Hydrogen in a spherical cavity with a screening cloud and a Neumann wall: Temple and Lehmann bounds

In atomic units, H = −½∇² − 1/r + 0.5 − (1/54)r² acts in the 3D continuum region r < 3, with ∂ψ/∂r = 0 at r = 3. The terms after the first two are the potential of a uniform cloud of charge −1 that fills the ball. Enclose E, the second level with ℓ = 3. Levels are counted within that sector.

Bounds, including intermediate ones, are rounded outwards (lower ones down, upper ones up). Gaps and percentages come from the printed numbers.

If E < ρ ≤ E₃, the third level, then (H − E)(H − ρ) ≥ 0. That gives Temple's E ≥ ⟨H⟩ − variance/(ρ − ⟨H⟩) whenever ⟨H⟩ < ρ. A polynomial with two nodes whose local energy Hψ/ψ is proved to exceed 7.73 shows that E₃ does too. Rounding down, take ρ = 7.7.

Put r = 3x and write the radial function as r³ f(x). On 0 < x < 1,
  Hf = [−x f″ − 8f′ − (6 − 9x + 3x³)f]/(18x).
The measure is x⁸ dx, and f needs f′(1) = −3f(1). The first three basis functions are
  f₁ = 4 − 3x,  Hf₁ = 3 − (3/2)x − (2/3)x² + ½x³
  f₂ = 5x − 4x²,  Hf₂ = −(20/9)/x + 7/3 + (23/6)x − 2x² − (5/6)x³ + (2/3)x⁴
  f₃ = 6x² − 5x³,  Hf₃ = −6 + (19/3)x + (14/3)x² − (5/2)x³ − x⁴ + (5/6)x⁵
i, j | ⟨fᵢ, fⱼ⟩ | ⟨fᵢ, Hfⱼ⟩ | ⟨Hfᵢ, Hfⱼ⟩
1, 1 | 97/495 | 17/78 | 44221/180180
1, 2 | 2/11 | 3677/18018 | 39673/166320
2, 2 | 73/429 | 159811/810810 | 8531/33048
1, 3 | 145/858 | 383/2002 | 17073631/73513440
2, 3 | 29/182 | 68381/360360 | 2792585/10178784
3, 3 | 41/273 | 381919/2042040 | 3969353/12697776

The 2×2 secular equation ε² − 5.22862ε + 4.56636 ≈ 0 has roots 1.1083 and 4.1204 (rounded up), so E ≤ 4.1204. Lehmann's vector, which maximizes the Temple bound, is near
  f = 12f₁ − 13f₂ = 48 − 101x + 52x²,
  Hf = (260/9)/x + 17/3 − (407/6)x + 18x² + (101/6)x³ − (26/3)x⁴,
with ⟨H⟩ = 829939/201474 ≈ 4.119 and variance 1.320. Subtracting 1.320/3.581 ≈ 0.369 gives E ≥ 3.750.
The 3×3 secular equation ε³ − 13.5717ε² + 47.4823ε − 37.3133 ≈ 0 has roots 1.1082, 3.9593 and 8.5043 (rounded up), so E ≤ 3.9593. Lehmann's vector is near
  f = 31f₁ − 53f₂ + 21f₃ = 124 − 358x + 338x² − 105x³,
  Hf = (1060/9)/x − 470/3 − (350/3)x + (550/3)x² + (43/6)x³ − (169/3)x⁴ + (35/2)x⁵,
with ⟨H⟩ ≈ 3.9606 and variance 0.06528. Subtracting 0.06528/3.739 ≈ 0.0175 gives E ≥ 3.9431.

More polynomials close the gap, which is given relative to Δ = E₃ − E ≈ 3.78:
functions | Ritz upper | Temple with Ritz's vector | Lehmann lower | gap/Δ | seconds
2 | 4.13 | 3.75 | 3.75 | 0.10 | 0.002
3 | 3.960 | 3.940 | 3.944 | 0.0042 | 0.003
4 | 3.9525 | 3.9444 | 3.9483 | 0.0011 | 0.005
5 | 3.951095 | 3.951006 | 3.951044 | 1.3e-5 | 0.006
7 | 3.95108021 | 3.95108007 | 3.95108009 | 3.2e-8 | 0.01

At ρ = 7.7, raising the lower bound from 3.944 to 3.95108009 closes 44% of the 3-function gap.

Local-energy bounds on the lowest level at four values of ℓ:
ℓ | lower | upper
0 | −0.1776 | −0.1775
1 | 0.1858 | 0.1859
2 | 0.5871 | 0.5872
3 | 1.1081 | 1.1082
So E lies above the lowest levels of ℓ = 0, 1, 2 and 3.